Flux 0 or π in the attractive Hubbard model on a chain with triangles, 7-rings and five sites per cell

Spin-½ electrons move on an infinite one-dimensional lattice with sites A, B, C, D and E in each cell. Each cell's bonds, with the far end's cell offset in brackets, are of four types:
  α: A–D, A–E
  β: B–C, C–B(1)
  γ: D–E
  δ: C–E(1), D–C(1)
Coordination numbers are 2 for A and B, 4 for C, and 3 for D and E.

  H = −Σ_bonds t T_ij + Σ_sites U d_i,

with T_ij = Σ_σ (c†_iσ c_jσ + h.c.), n_i = n_i↑ + n_i↓ and d_i = n_i↑ n_i↓. Here t = 1 and U = −1. In a second model t has the opposite sign on A–E, in every cell. Which has the lower ground-state energy per site e, at n = 4/5, 1, 6/5, 8/5 and 9/5 electrons per site?

Bounds are rounded outwards (lower ones down, upper ones up). Gaps come from the printed numbers.

Only the product of signs around a ring matters. The mean diagonal element of the k-th power of the matrix −t_ij sums closed walks of k steps. For k = 2 to 5 it is 2.8, −1.2, 14 and −10 in the first model, and 2.8, 1.2, 14 and 10 in the second, so rings of three sites tell them apart.

Lower bounds come from Anderson's argument. In a symmetry-averaged state equivalent terms have equal means, so one cell of H − μ Σ n_i has the same mean as any cluster operator h with the same total coefficient for each type of term. That mean is at least the lowest level of h over all particle numbers, or the sum of these if several clusters share h. The equivalent sites are D ~ E. In the second model the symmetries may change signs of c, so within a type a hopping on a reversed bond counts with a minus sign. The coefficients are optimized on the sites A0 D0 E0 C1 (I) and B0 C0 B1 C1 (II), and then on C0 A1 B1 C1 D1 E1 C2, there with T_ij and S_i·S_j allowed on further pairs (S_i the spin at i), in 2 s a point. Sites are named by position, so B1 is site B of cell 1. Upper bounds are from matrix-product states of bond dimension up to 56. The gap between the two is given relative to the energy that the upper bound gains over uncorrelated sites, filled at random so as to minimize just the on-site terms.

For the first model at n = 6/5, with sites numbered from 1 as listed, the coefficients on four sites, at μ = 0.12, round to
  h on I = −1.47 T_12 − 0.53 T_13 − T_23 − 2 T_24 − d_1 − 0.43 d_4 − 2.16 d_2 + 0.16 d_3 − 0.12 n_1 + 0.2 n_4 + 0.18 n_2 − 0.42 n_3.
  h on II = −0.53 T_12 − 0.92 T_23 − 0.55 T_34 − 0.04 d_1 − 0.96 d_3 − 0.64 d_2 + 0.07 d_4 − 0.18 n_1 + 0.06 n_3 − 0.08 n_2 − 0.24 n_4.
With 0, 1, 2, … electrons the lowest levels are about 0.00, −2.75, −6.12, −6.60, −7.203, −7.195, −7.189, −5.23, −3.75 on I; 0.00, −1.22, −2.74, −3.22, −3.714, −3.709, −3.703, −2.97, −2.45 on II. The proved minima give e ≥ [−7.2033 − 3.7140 + 0.12 × 6]/5 ≥ −2.040. A separate certificate, not shown, has less rounded coefficients, and its own minima over all particle numbers give −2.038.

For the second, the coefficients on four sites, at μ = 0, round to
  h on I = −1.64 T_12 + 0.36 T_13 − T_23 − 2 T_24 − d_1 − 0.24 d_4 − 2.13 d_2 + 0.13 d_3 − 0.01 n_4 + 0.15 n_2 − 0.15 n_3.
  h on II = −0.46 T_12 − 0.98 T_23 − 0.56 T_34 − 0.08 d_1 − 0.92 d_3 − 0.72 d_2 − 0.04 d_4 − 0.15 n_1 + 0.15 n_3 + 0.18 n_2 − 0.17 n_4.
The levels are about 0.00, −2.64, −5.98, −6.48, −7.213, −7.214, −7.212, −5.05, −3.26 on I; 0.00, −1.10, −2.51, −2.88, −3.290, −3.273, −3.289, −2.37, −1.74 on II. The proved minima give e ≥ [−7.2141 − 3.2904]/5 ≥ −2.101.

The table's other lower bounds, including all those on 7 sites, come from separate certificates that are not shown. Unless stated otherwise, what follows uses the better lower bound in each row.
n | model | lower bound, 4 sites | lower bound, 7 sites | upper bound | uncorrelated sites | gap
4/5 | first | −1.901 | −1.787 | −1.631 | −0.400 | 13%
4/5 | second | −1.838 | −1.663 | −1.439 | −0.400 | 22%
1 | first | −2.019 | −1.875 | −1.672 | −0.500 | 17%
1 | second | −2.019 | −1.896 | −1.675 | −0.500 | 19%
6/5 | first | −2.038 | −1.873 | −1.644 | −0.600 | 22%
6/5 | second | −2.101 | −1.972 | −1.851 | −0.600 | 9.7%
8/5 | first | −1.708 | −1.643 | −1.531 | −0.800 | 15%
8/5 | second | −1.835 | −1.738 | −1.641 | −0.800 | 12%
9/5 | first | −1.365 | −1.325 | −1.304 | −0.900 | 5.2%
9/5 | second | −1.418 | −1.375 | −1.348 | −0.900 | 6.0%

The second energy minus the first lies, at
  n = 4/5: between −1.663 + 1.631 = −0.032 and −1.439 + 1.787 = 0.348, so these bounds do not decide. The trial energies differ by 0.192.
  n = 1: between −1.896 + 1.672 = −0.224 and −1.675 + 1.875 = 0.2, so these bounds do not decide. The trial energies differ by −0.003.
  n = 6/5: between −1.972 + 1.644 = −0.328 and −1.851 + 1.873 = 0.022, so these bounds do not decide. The trial energies differ by −0.207.
  n = 8/5: between −1.738 + 1.531 = −0.207 and −1.641 + 1.643 = 0.002, so these bounds do not decide. The trial energies differ by −0.11.
  n = 9/5: between −1.375 + 1.304 = −0.071 and −1.348 + 1.325 = −0.023, so the second model is lower.
The 4-site bounds decide none of these.